Ground-state conditions on ⟨X⟩ for the transverse-field Ising ferromagnet on the stacked honeycomb lattice, J = (−0.8, −1), h = 2.5

Spins 1/2 with Pauli matrices X, Y, Z sit on the infinite stacked honeycomb lattice (identical layers directly above each other). Its 3D cell has two sites (A1, A2), and A2(−1,0,0) is A2 shifted by (−1,0,0) cells. Each cell's five bonds form two symmetry classes:
class 1, J₁ = −0.8: A1–A2, A1–A2(−1,0,0), A1–A2(0,−1,0) (in a layer, making sheets)
class 2, J₂ = −1: A1–A1(0,0,1), A2–A2(0,0,1) (between layers, making chains)
H = Σ J ZᵢZⱼ − h Σ Xᵢ counts each bond once, with h = 2.5. Bound x, the mean of ⟨X⟩ over the sites, from both sides, for every periodic state that has the least energy per site, e.

Bounds and ranges are rounded outwards (lower ends down, upper ends up). Widths and percentages come from the printed numbers.

Let z₁, z₂ be the means of ⟨ZZ⟩ over each class and x that of ⟨X⟩ over the sites. Then e = −1.2 z₁ − z₂ − 2.5 x. A ground state is stationary, ⟨[H, O]⟩ = 0 for any local O. It is also stable, ⟨P†[H, P]⟩ ≥ 0, as no local operator P can lower its energy (Bratteli–Kishimoto–Robinson). Both conditions are linear in the state, so they survive averaging over symmetries.

Call A1 site 0 and its neighbours A2, A2(−1,0,0), A2(0,−1,0), A1(0,0,1), A1(0,0,−1) sites 1 to 5. Then
  [H, Z₀]/2i = 2.5 Y₀
  [H, Y₀]/2i = −2.5 Z₀ + 0.8 X₀Z₁ + 0.8 X₀Z₂ + 0.8 X₀Z₃ + X₀Z₄ + X₀Z₅
For P = aZ₀ + ibY₀, stability reads a²(2.5 x) + 2ab(2.5) + b²(2.5 x + 2.4 z₁ + 2z₂) ≥ 0 for all real a and b. So x > 0 and, since |⟨ZZ⟩| ≤ 1, the determinant gives 2.5 x² + 4.4 x ≥ 2.5. That alone proves x ≥ 0.452.
Stationarity of Y₀Z₁, with equivalent strings merged, is
  0.8 x + 2.5 ⟨Y₀Y₁⟩ − 2.5 z₁ + 1.6 ⟨X₀Z₁Z₂⟩ + 2⟨X₀Z₁Z₄⟩ = 0.

Any state bounds e from above. These repeat a unit along the given cell vectors, perhaps with commuting or disjoint gates on top, so that interval arithmetic can evaluate them on the infinite lattice.
optimized unit | repeated by | e ≤
two unentangled spins | (1,0,0) (0,1,0) (0,0,1) | −2.9102
two spins with 5 commuting gates exp(−iθSᶻSᶻ), one a bond, in local axes | (1,0,0) (0,1,0) (0,0,1) | −2.9249
one 16-site cluster | (1,0,2) (1,0,−2) (1,−2,0) | −2.9195
one 16-site cluster joined by four 4-site gates | (1,0,2) (1,0,−2) (1,−2,1) | −2.9243

The matrix ⟨P†Q⟩ over any list of operators is positive semidefinite in every state. A ground state averaged over symmetries keeps its energy, so entries can be equated under translations and 24 point operations, and many vanish or coincide by spin symmetries and time reversal. Optimizing over the remaining entries, or moments, is a semidefinite program, whose dual certificate is verified in interval arithmetic. The list is centred on A1, with 1 included, and reach is the sum of an operator's sites' distances from the centre, in bonds. This positivity uses X, Y, Z to reach 3 (147); H's own bond strings to reach 3 (25); other Pauli strings on bonds to reach 1 (40); products of spins two steps apart to reach 2 (216). Stability uses X, Y, Z to reach 2 (60); bond strings to reach 1 (45). The equations come from those short products O of two listed operators whose commutator needs no new moment. Each row minimizes and maximizes x, and also e where no trial energy is assumed.
row | constraints | moments | equations | x | width, of the possible 2 | e | seconds for x
1 | positivity, and e at most the unentangled state's | 1098 | 0 | 0.493 to 0.716 | 11% | ≥ −2.9334 | 5
2 | positivity, and e at most the best trial state's | 1098 | 0 | 0.536 to 0.672 | 6.8% | ≥ −2.9334 | 5
3 | positivity and stationarity, with no trial state | 1098 | 22 | −0.917 to 0.917 | 92% | −2.9328 to 2.9328 | 3
4 | row 3, and stability for P on one site | 1098 | 22 | 0.565 to 0.917 | 18% | −2.9328 to −2.5150 | 4
5 | row 3, and stability for sums of one-site operators | 1117 | 30 | 0.574 to 0.910 | 17% | −2.9328 to −2.6316 | 4
6 | row 5, with bond strings in those sums | 1271 | 72 | 0.592 to 0.908 | 16% | −2.9327 to −2.6974 | 7
7 | row 6 without stationarity | 1271 | 0 | 0.590 to 0.914 | 16% | −2.9334 to −2.6900 | 7
8 | row 6, and e at most the best trial state's | 1271 | 72 | 0.592 to 0.620 | 1.4% | ≥ −2.9327 | 6
9 | row 8 with longer lists | 2968 | 211 | 0.593 to 0.616 | 1.2% | ≥ −2.9305 | 55

Row 9 takes H's own bond strings to reach 5 (75); three-spin products to reach 2 (270) for positivity and X, Y, Z to reach 3 (147) for stability. The trial energy alone (row 2) leaves a window of 0.136, stability and stationarity alone (row 6) leave 0.316, and together (row 8) they leave 0.028. With no wavefunction at all, the conditions prove e ≤ −2.6974, which is weaker than even the unentangled state.

The rows' certificates aren't printed. Row 9 gives the best lower bound on e, and a trial state the best upper one. So −2.9305 ≤ e ≤ −2.9249, which is 0.0147 to 0.0203 below the unentangled state's −2.9102. Quantum Monte Carlo on 864 sites at temperature 1/10 gives an uncertified −2.9261 ± 0.0007.
The result is 0.593 ≤ x ≤ 0.616, from row 9. The unentangled state has 0.568, which is ruled out, and the best trial state has 0.592, which is ruled out. Row 8 also bounds other symmetry-averaged means:
mean | proved range
z₁ | 0.620 to 0.656
z₂ | 0.628 to 0.661
ZZ on A1–A2(0,0,1) (2 steps apart) | 0.604 to 0.644
ZZ on A1–A1(1,0,0) (2 steps apart) | 0.594 to 0.643
ZZ on A1–A2(1,−1,0) (3 steps apart) | 0.579 to 0.648
ZZ on A1–A1(1,0,1) (3 steps apart) | 0.592 to 0.644

At other fields, row 6 needs no trial state to give:
h | x | e | width of e's range, relative to its lower end
1 | 0.228 to 0.743 | −2.3143 to −1.3059 | 44%
1.5 | 0.346 to 0.812 | −2.4587 to −1.7710 | 28%
2 | 0.466 to 0.867 | −2.6639 to −2.2323 | 16%
3 | 0.722 to 0.935 | −3.2686 to −3.1684 | 3.1%
3.5 | 0.851 to 0.953 | −3.6738 to −3.6454 | 0.77%
4.5 | 0.967 to 0.973 | −4.6163 to −4.6135 | 0.061%